Lehmann's bounds on two ¹Σ⁺ levels of LiHeH⁴⁺ (line with spacings R and 2R, R = 1.25 bohr)

Two electrons move in the continuum around fixed nuclei: He, H and Li lie on a line in that order, with spacings R and 2R, where R = 1.25. In atomic units Ĥ = h₁ + h₂ + 1/r₁₂, with h = −∇²/2 − 2/r_He − 1/r_H − 3/r_Li. Energies omit the nuclear repulsion, 2/1.25 + 3/2.5 + 6/3.75 = 4.4. The point group is C∞v, of whose rotations about the z axis only multiples of 45° are used to sort the states. In the sector ¹Σ⁺ (totally symmetric), the levels are E₀ ≤ E₁ ≤ …, with each multiplet counted once. Enclose the lowest few together.

Energy bounds are rounded outwards (lower ones and ρ down, upper ones up), and certified gaps are rounded up. The height above E₀ and its percentage come from the printed bounds.

The states of h below −1.12 are counted by the eigenvalues above 1 of its Birman–Schwinger kernel. Expanding that in 1518 Sturmians, with a bound on the rest, shows that eigenvalue number 18 is at most 0.963, so there are only 17: 7×σ + 4×π + δ. Gaussian orbitals |i⟩ approximate those, and 6×σ + 3×π more allow for correlation. Bounds on their residuals prove h ≥ Σ eᵢ|i⟩⟨i| − 1.12(1 − P), where P projects on all 29. These are the main ones used below, with their radius about the centre of charge, their mean inverse distance from each kind of centre (which shows where they sit) and their e:

orbital | √⟨r²⟩ | ⟨1/r_He⟩ | ⟨1/r_H⟩ | ⟨1/r_Li⟩ | e
1σ | 1.75 | 0.27 | 0.40 | 3.00 | −5.440
2σ | 2.00 | 1.86 | 1.00 | 0.29 | −3.699
3σ | 1.54 | 0.78 | 1.00 | 0.55 | −2.632
4σ | 2.2 | 0.54 | 0.76 | 0.67 | −1.869
5σ | 2.8 | 0.28 | 0.37 | 0.78 | −1.837
6σ | 3.1 | 0.57 | 0.46 | 0.32 | −1.530

Without repulsion a configuration has its bare energy, the sum of its e. A state with an electron outside P is only known to lie above −5.440 − 1.12 = −6.560, a ceiling on every bound from these orbitals. Bazley's projection restores part of the repulsion: by Cauchy–Schwarz, 1/r₁₂ is at least the operator that is (Q r₁₂ Q)⁻¹ on a set Q of configurations and 0 elsewhere, so that replacement lowers every level.

Alone in Q, a configuration is lifted by 1/⟨r₁₂⟩, which is less than its true ⟨1/r₁₂⟩, while the others stay at their bare energies. The lowest few are:

sector | configuration | bare | ⟨r₁₂⟩ | bare + 1/⟨r₁₂⟩ | ⟨1/r₁₂⟩
¹Σ⁺ | (1σ)² | −5.440 − 5.440 = −10.880 | 0.7304 | −9.51 | 1.87
¹Σ⁺ | 1σ 2σ | −5.440 − 3.699 = −9.139 | 3.540 | −8.86 | 0.296
¹Σ⁺ | 1σ 3σ | −5.440 − 2.632 = −8.072 | 2.401 | −7.66 | 0.549
¹Σ⁺ | (2σ)² | −3.699 − 3.699 = −7.398 | 1.145 | −6.52 | 1.19
¹Σ⁺ | 1σ 4σ | −5.440 − 1.869 = −7.309 | 2.406 | −6.89 | 0.636
¹Σ⁺ | 1σ 5σ | −5.440 − 1.837 = −7.277 | 1.790 | −6.72 | 0.791
¹Σ⁺ | 1σ 6σ | −5.440 − 1.530 = −6.970 | 3.982 | −6.72 | 0.317

That projection supplies a ρ ≤ Eₙ. Take the lowest n Ritz functions ψ of K correlated Gaussians, with upper bounds λ and residuals r = (Ĥ − λ)ψ. If their matrix of (Ĥ − x)(Ĥ − ρ) has k negative eigenvalues, then at least k levels lie between x and ρ, so Eₙ₋ₖ > x. That is Lehmann's bound. Even with half its kinetic energy, h is certified to stay above −11.8. So with T the electrons' kinetic energy and any s > 0, Ĥ + c ≥ (T + s)/2 for c = 23.6 + s/2. Dividing the product by Ĥ + c gives a weighted bound, in which (ρ + c)μ takes the place of ‖r‖² when x is near λ, for a certified μ ≥ 2⟨r|(T + s)⁻¹|r⟩. For comparison, "one by one" estimates the gap from applying that to single functions from the top down, each taking as its ρ the better of the result for the level above and Bazley's bound on it.

¹Σ⁺ has 13·14/2 (σ⊗σ) + 7·8/2 (π⊗π) + 1·2/2 (δ⊗δ) = 120 configurations. With Q made from the lowest orbitals:

orbitals | size of Q | E₀ ≥ | E₁ ≥ | E₂ ≥
1 | 1 | −9.511 | −9.139 | −8.072
2 | 3 | −9.511 | −8.857 | −8.072
3 | 6 | −9.503 | −8.851 | −7.634
5 | 7 | −9.501 | −8.851 | −7.634
7 | 16 | −9.469 | −8.849 | −7.615
12 | 25 | −9.462 | −8.849 | −7.612
17 | 39 | −9.458 | −8.849 | −7.607
22 | 71 | −9.430 | −8.848 | −7.600
29 | 120 | −9.314 | −8.847 | −7.591

Take n = 2, ρ = −7.591, s = 5 and c = 26.1. In brackets is each Ritz value's gap to its weighted lower bound, with both rounded outwards:

K | λ₀ | λ₁ | seconds
8 | −9.077 (1.843) | −8.742 (2.068) | 0.4
16 | −9.147 (0.454) | −8.812 (0.620) | 0.9
32 | −9.156 (0.044) | −8.835 (0.119) | 1.9
64 | −9.1579 (0.0067) | −8.8389 (0.0081) | 5.0
128 | −9.15810 (0.00036) | −8.83914 (0.00062) | 15
256 | −9.158111 (0.000040) | −8.839157 (0.000087) | 50

At K = 256, the certified gaps compare with the estimates from the matrix's diagonal alone:

level | ‖r‖²/(ρ − λ) | unweighted gap | μ(ρ + c)/(ρ − λ) | weighted gap | one by one
E₀ | 0.440/1.567111 ≈ 0.28 | 0.29 | 3.24×10⁻⁶·18.509/1.567111 ≈ 3.8×10⁻⁵ | 0.000040 | 0.00018
E₁ | 0.386/1.248157 ≈ 0.31 | 0.31 | 5.77×10⁻⁶·18.509/1.248157 ≈ 8.6×10⁻⁵ | 0.000087 | 8.6×10⁻⁵

level | leading configurations (uncertified) | best enclosure | height above E₀
E₀ | (1σ)² 96% | [−9.158151, −9.158111] | —
E₁ | 1σ 2σ 99% | [−8.839244, −8.839157] | [0.318867, 0.318994] (±0.020%)